Lowest level of a decomino with repulsive and attractive walls

· · · A ·
B C D E F
G H I · ·
· · J · ·

In the union of these 10 unit squares, a particle has the energy ∫|∇ψ|² + ∮αψ², so that ∂ψ/∂n + αψ = 0 on the boundary. Here α = −1.5 along the left of BG and the right of IJ; and α = 0.5 on every other wall. Bound the lowest eigenvalue λ, in the continuum, and decide its sign. Also bound s = ∫ψ² over the walls with α = −1.5, for the normalized ground state.

Bounds are rounded outwards (lower ones down, upper ones up). Gaps and the bounds on s come from the printed numbers.

A constant ψ gives λ ≤ (0.5×14 − 1.5×4)/10 = 1/10. Along a straight run of squares, the energy per unit probability is at least the lowest level of an interval with the same length and end coefficients.

direction | runs | length | α at the ends | level ≥
along x | A | 1 | 0.5, 0.5 | 0.9219
along x | BCDEF | 5 | −1.5, 0.5 | −2.2501
along x | GHI | 3 | −1.5, −1.5 | −2.3431
along x | J | 1 | −1.5, 0.5 | −2.4611
along y | AE, BG, CH | 2 | 0.5, 0.5 | 0.4267
along y | DIJ | 3 | 0.5, 0.5 | 0.2644
along y | F | 1 | 0.5, 0.5 | 0.9219

No square's two runs are cheaper than J's, so slicing gives λ ≥ −2.1967.

From above, try a piecewise bilinear ψ with these corner values:

 ·  ·  ·  0  0  ·
14  3  1  0  0  0
18  4  1  1  0  0
14  3  1  2  ·  ·
 ·  ·  1  2  ·  ·

Summed over A to J, ∫|∇ψ|² = (0 + 984 + 40 + 4 + 4 + 0 + 984 + 40 + 4 + 6)/6 = 1033/3 and ∫ψ² = (0 + 3912 + 202 + 22 + 4 + 0 + 3912 + 202 + 58 + 84)/36 = 2099/9. The integral of ψ² is 521 where α = −1.5 and 532/3 where α = 0.5. So λ ≤ −6273/4198 ≤ −1.494.

Hersch's method gives each shared edge its own number p, and adds p∫ψ² over that edge to the energy on one side and −p∫ψ² on the other, which changes nothing in total. Each square then separates into intervals with these Robin coefficients at their ends (α at walls), and λ is at least the lowest square's level. The table gives each interval's two coefficients and its ground state, with rounded constants and coordinates measured within the square, and adds up the exact levels, each rounded down.

square | x ends: ground state | y ends: ground state | level ≥
A | (0.5, 0.5): cos(0.960x − 0.48) | (−1.599, 0.5): cosh(1.66(1−y) + 0.31) | 0.9219 − 2.7626 = −1.8407
B | (−1.5, 1.382): cosh(1.51(1−x) + 1.6) | (−0.001, 0.5): cos(0.652y + 0.0015) | −2.2692 + 0.4256 = −1.8436
C | (−1.382, 0.326): cosh(1.48(1−x) + 0.22) | (−0.075, 0.5): cos(0.582y + 0.13) | −2.1820 + 0.3384 = −1.8436
D | (−0.326, 1.854): sin(0.777(1−x) + 0.40) | (−1.495, 0.5): cosh(1.56(1−y) + 0.33) | 0.6032 − 2.4464 = −1.8432
E | (−1.854, 1.599): cosh(1.86(1−x) + 1.3) | (0.5, 1.599): cos(1.27y − 0.37) | −3.4626 + 1.6200 = −1.8426
F | (−1.599, 0.5): cosh(1.66(1−x) + 0.31) | (0.5, 0.5): cos(0.960y − 0.48) | −2.7626 + 0.9219 = −1.8407
G | (−1.5, 1.367): cosh(1.51(1−x) + 1.5) | (0.5, 0.001): cos(0.654y − 0.65) | −2.2717 + 0.4279 = −1.8438
H | (−1.367, −0.166): cosh(1.53(1−x) − 0.11) | (0.5, 0.075): cos(0.715y − 0.61) | −2.3548 + 0.5110 = −1.8438
I | (0.166, −1.5): cosh(1.60x + 0.10) | (−0.175, 1.495): sin(0.851(1−y) + 0.52) | −2.5673 + 0.7235 = −1.8438
J | (0.5, −1.5): cosh(1.57x + 0.33) | (0.5, 0.175): cos(0.786y − 0.57) | −2.4611 + 0.6174 = −1.8437

Hence λ ≥ −1.8438, set by G, H and I. Subdividing tightens this. Each row below uses the optimal p on its grid for the lower bound, and Rayleigh–Ritz with piecewise biquadratic functions for the upper one. The best trial state's kinetic energy is 2.23. Graded parts grow as 1:3:5:… from both ends.

parts per side | numbers p | functions | lower | upper | gap/kinetic energy | time
1 | 11 | 59 | −1.8437 | −1.8210 | 1.0% | 20 ms
2 equal | 62 | 197 | −1.8378 | −1.8333 | 0.20% | 30 ms
4 graded | 284 | 713 | −1.8358 | −1.8345 | 0.058% | 50 ms
8 graded | 1208 | 2705 | −1.83509 | −1.83481 | 0.013% | 0.2 s
16 graded | 4976 | 10529 | −1.834909 | −1.834842 | 0.0030% | 0.5 s

The attraction pulls λ below zero, which the bilinear trial state is the first to prove.

If α = −1.5 is changed to β, the old ground state shows that the new level is at most −1.834842 + (β + 1.5)s.

β | lower | upper | hence
−2.25 | −4.6361 | −4.6360 | s ≤ 3.74
−1.65 | −2.3020 | −2.3019 | s ≤ 3.12
−1.35 | −1.4164 | −1.4161 | s ≥ 2.78
−0.75 | −0.21484 | −0.21449 | s ≥ 2.16

The best biquadratic trial state has s = 2.95, with 95.1% along the left of BG and 4.9% along the right of IJ.